Ground-space overlaps and the gap of a 5-state chain with a matrix-product ground state

On an infinite chain with the states |0⟩, |1⟩, |2⟩, |3⟩, |4⟩, Ω has amplitudes ⋯A(s₁)A(s₂)⋯, where
A(0) = [[2,0,0], [0,2,0], [0,0,1]]
A(1) = [[0,0,0], [0,0,0], [2,0,0]]
A(2) = [[0,0,1], [−1,0,0], [0,1,0]]
A(3) = [[1,0,0], [0,−1,0], [0,0,−2]]
A(4) = [[0,1,0], [0,0,−1], [−1,0,0]]
In H = Σhᵢ, each h projects 2 adjacent sites on the kernel of their density matrix in Ω. Bound the bulk gap Δ.

All bounds are rounded outwards (lower ones down, upper ones up). Percentages come from the printed bounds.

The entries of A(s₁)A(s₂) give the 2-site states that occur in Ω:
(1,1): 4|00⟩ + 2|03⟩ + 2|21⟩ − |24⟩ + 2|30⟩ + |33⟩ − |42⟩
(1,2): 2|04⟩ + |22⟩ + |34⟩ + 2|40⟩ − |43⟩
(1,3): 2|02⟩ + |20⟩ − 2|23⟩ + |32⟩ − |44⟩
(2,1): −2|02⟩ − 2|20⟩ − |23⟩ + |32⟩ − 2|41⟩ + |44⟩
(2,2): 4|00⟩ − 2|03⟩ − |24⟩ − 2|30⟩ + |33⟩ − |42⟩
(2,3): −2|04⟩ − |22⟩ + |34⟩ − |40⟩ + 2|43⟩
(3,1): 2|01⟩ − |04⟩ + 4|10⟩ + 2|13⟩ − |22⟩ − 4|31⟩ + 2|34⟩ − 2|40⟩ − |43⟩
(3,2): |02⟩ + 2|14⟩ + 2|20⟩ − |23⟩ − 2|32⟩ − |44⟩
(3,3): |00⟩ − 2|03⟩ + 2|12⟩ − |24⟩ − 2|30⟩ + 4|33⟩ − |42⟩
They span 9 of 25 dimensions. Products of length 2 span all 3×3 matrices and 3 sites have exactly 9 zero-energy states. So on any longer stretch those differ only by their end indices, and Ω is the infinite chain's only one.

Lower bounds. Let εₘ be the least nonzero level of m consecutive terms with open ends. Terms more than 1 apart commute, so their products are ≥ 0, and ‖h‖ ≤ 1. Squaring the block and adding its translates, as Knabe did, then gives Δ ≥ (mεₘ − 1)/(m − 1), which no length below makes positive. A semidefinite program also looks for a γ for which H² − γH splits into positive m-term pieces and positive distant products, so Δ ≥ γ.
m | largest matrix | εₘ ≥ | unknowns in the program | γ | seconds
2 | 42 | 0.0876 | 47 | fails (≈ −0.56) | 0.06
3 | 209 | 0.0864 | 2264 | fails (≈ −0.0075) | 6

The transfer map E(X) = ΣA(s)XA(s)ᵀ is [[5,1,1], [1,5,1], [5,1,5]] on X₁₁,X₂₂,X₃₃ and [[3,−1,−1], [−1,4,1], [−1,1,0]] on X₁₂,X₂₃,X₃₁ (likewise transposed). From (x − 3)(x − 4)(x − 5)²(x − 8)(x² − 2x − 1)² = 0 its top eigenvalue is λ = 8, with left eigenvector L = diag(2, 1, 1) and right R = diag(1, 1, 2). The next in modulus is 5, so the correlation length is 2.13.

Inner products of n-site ground states are entries of Eⁿ, here block by block:
E²: [[31,11,11], [15,27,11], [51,15,31]]; [[11,−8,−4], [−8,18,5], [−4,5,2]]
E³: [[221,97,97], [157,161,97], [425,157,221]]; [[45,−47,−19], [−47,85,26], [−19,26,9]]
They fix δ = ‖G_XY G_YZ − G_XYZ‖, where G projects on the zero-energy states of adjacent stretches X, Y, Z. Following Fannes, Nachtergaele and Werner, cover the chain by blocks XY of m terms, s = |X| = |Z| sites apart. Each is at least εₘ(1 − G), and those projectors add up to an operator with gap at least 1 − 2δ. Averaging over the s placements gives Δ ≥ (s/m)εₘ(1 − 2δ):
2+1+2 sites: δ ≤ 0.706, no bound
2+2+2 sites: δ ≤ 0.436, Δ ≥ (2/3)·0.0864·0.128 ≥ 0.00737
Nachtergaele's martingale method instead sorts an excitation by the leftmost site Z at which it leaves the ground space. If YZ has n sites and m terms, X is infinite and δ√n < 1, then Δ ≥ εₘ(1 − δ√n)²/m:
∞+2+1 sites: δ ≤ 0.427, δ√3 ≤ 0.74, Δ ≥ 0.0876·0.26²/2 ≥ 0.00296
∞+3+1 sites: δ ≤ 0.266, δ√4 ≤ 0.532, Δ ≥ 0.0864·0.468²/3 ≥ 0.00630

One site has density matrix [[14,0,0,−2,0], [0,4,0,0,−2], [0,0,6,0,0], [−2,0,0,11,0], [0,−2,0,0,5]]/40. A single mode Σₓe^(ikx)(Oₓ − ⟨O⟩)Ω is orthogonal to Ω, so Δ is at most its energy f/S, where f and S are the Fourier sums over all x of ⟨O₀†HOₓ⟩ and of the connected Cₓ = ⟨O₀†Oₓ⟩. The 9 best distinct bounds from the |s⟩⟨t|, with k the best multiple of π/2 or π/3 for each O:
O | ⟨O⟩ | C₀, C₁, C₂ | f | k | S | Δ ≤
|0⟩⟨0| | 7/20 | 91/400, 27/800, 81/6400 | 0.258 − 0.0811 cos k | 0 | 671/2000 | 0.528
|0⟩⟨2| | 0 | 3/20, 7/160, 3/160 | 0.1299 + 0.004963 cos k | 0 | 317/940 | 0.400
|0⟩⟨3| | −1/20 | 109/400, 3/50, 9/400 | 0.2652 − 0.06720 cos k | 0 | 929/2000 | 0.427
|0⟩⟨4| | 0 | 1/8, 7/160, 17/640 | 0.0996 − 0.0148 cos k | 0 | 659/1880 | 0.242
|3⟩⟨0| | −1/20 | 139/400, 3/50, 9/400 | 0.337 − 0.0956 cos k | 0 | 0.540 | 0.448
|3⟩⟨2| | 0 | 3/20, −7/320, 1/160 | 0.1392 − 0.05167 cos k | 0 | 25/188 | 0.659
|3⟩⟨3| | 11/40 | 319/1600, 27/800, 81/6400 | 0.219 − 0.0212 cos k | 0 | 0.307 | 0.645
|3⟩⟨4| | 0 | 1/8, 0, 7/1280 | 0.1132 − 0.04291 cos k | 0 | 163/1128 | 0.487
|4⟩⟨0| | 0 | 7/20, 7/160, 17/640 | 0.4427 − 0.05493 cos k | 0 | 541/940 | 0.674
Optimizing a plane wave of one tensor that replaces the A's on 1, 2, 3 sites (36, 180, 900 parameters, 5 s) gives Δ ≤ 0.0668, 0.0586, 0.0572 at k = 0.

So 0.00737 ≤ Δ ≤ 0.0572, a width of 87% of the upper bound. Overlapping blocks reach 13% of the upper bound, and the martingale method 11%.